Ground state of 31 particles with the Riesz repulsion 1/r⁴ in a hard-walled ball

31 identical classical particles are confined to the ball ρ ≤ 1 in 3 dimensions. Each of the 465 pairs adds v = 1/r⁴, with r the straight-line distance. Enclose the lowest energy E₀ over all configurations.

Bounds are rounded outwards (lower ones down, upper ones up). Gaps come from the printed bounds.

The tangent in r² at r = 1.44 gives v ≥ 0.6977 − 0.22432r² (rounded outwards). All points lie in a ball of squared radius 1, so Σ_pairs r² ≤ 961, and E₀ ≥ 108.

The best of 600 numerical descents (point group D2), with its particles grouped by ρ, and with distances and energies from the unrounded positions:
particles | ρ | nearest r | Σv within
1 | 0 | 1 | 0
30 | 1 | 0.64 to 0.67 | 483.75
Pairs between rows add 30.00. The total, verified and rounded up, gives E₀ ≤ 514.

Let K(x, x′) = Σ_m K_m(ρ, ρ′) P_m(cos γ), with Legendre polynomials of the angle γ at the centre. If each K_m is a positive semidefinite form in a few functions of ρ, then Σ_ij K, with i = j included, is a sum of squares. Subtracting it and sharing the one-body terms among the pairs gives E₀ ≥ 465 min [v − 2K(x, x′) + W(x) + W(x′)] with W = −K(x, x)/30. With functions adapted to the trial configuration above, a semidefinite program picks K at sampled positions, and the minimum is then bounded rigorously on small cells that cover all positions. Its dual, the relaxed optimum, is a pair distribution that no configuration need have. The table gives its (uncertified) particle count and mean ρ in zones cut midway between the rows above, omitting zones with under 0.01 and merging neighbours whose means nearly coincide. Gaps are relative to 31a|v′(a)| = 744, with a = 0.639 the median nearest distance.
functions for m = 0, 1, … | relaxed optimum | lower bound | gap | seconds
3 1 1 1 | 31 at 1 | 276 | 32% | 4.5
4 2 2 2 1 1 | 1 at 0.01, 30 at 1 | 423 | 12% | 5.7
5 3 3 2 2 1 1 1 1 | 1.05 at 0.03, 29.95 at 1 | 501 | 1.7% | 6.7
6 4 3 3 3 2 2 1 1 1 1 0 1 | 1.27 at 0.14, 29.73 at 1 | 503 | 1.5% | 9.2
7 5 4 4 4 3 3 2 3 2 2 1 1 | 1 at ≈0, 30 at 1 | 503 | 1.5% | 7.7

A harmonic costs nothing on a thin shell where its own sum vanishes. On the trial's largest row, the unrounded angles give Σ_ij P_m(cos γ) = 0, 0.04, 0.02, 0.03, 0.18, 0.64, 0.08, 3.49, 58.63, 155.38, 23.85, 11.21 for m = 1 to 12. Of the best kernel's gap of 11 (with shares from unrounded values), 19% is the trial's Σ_ij K, led by m = 6 (6%), m = 8 (5%) and m = 5 (3%). Passing from sampled positions to whole cells loses 5%, and the rest is pairs above the minimum.

The number n of particles with ρ < 0.5 is 1 in the trial and 1 in the best kernel's relaxed optimum. Once n is fixed, pairs with two, one or no particles there can have separate minima. For n = 1 a new kernel gives 30 × 1.064 + 435 × 1.083 ≥ 503. One more kernel is made for n = 0 and one for n = 2 to 31 together (24 s in all), and each n takes the best bound from any kernel, the earlier ones included:
n | E, at least
0 | 521
1 | 503
2 | 504
3 | 510
4 to 31 | 517
Bounds above 514 rule out all but n = 1 to 3 for a ground state. In all, 503 ≤ E₀ ≤ 514, a gap of 1.5% against the tangent's 55%.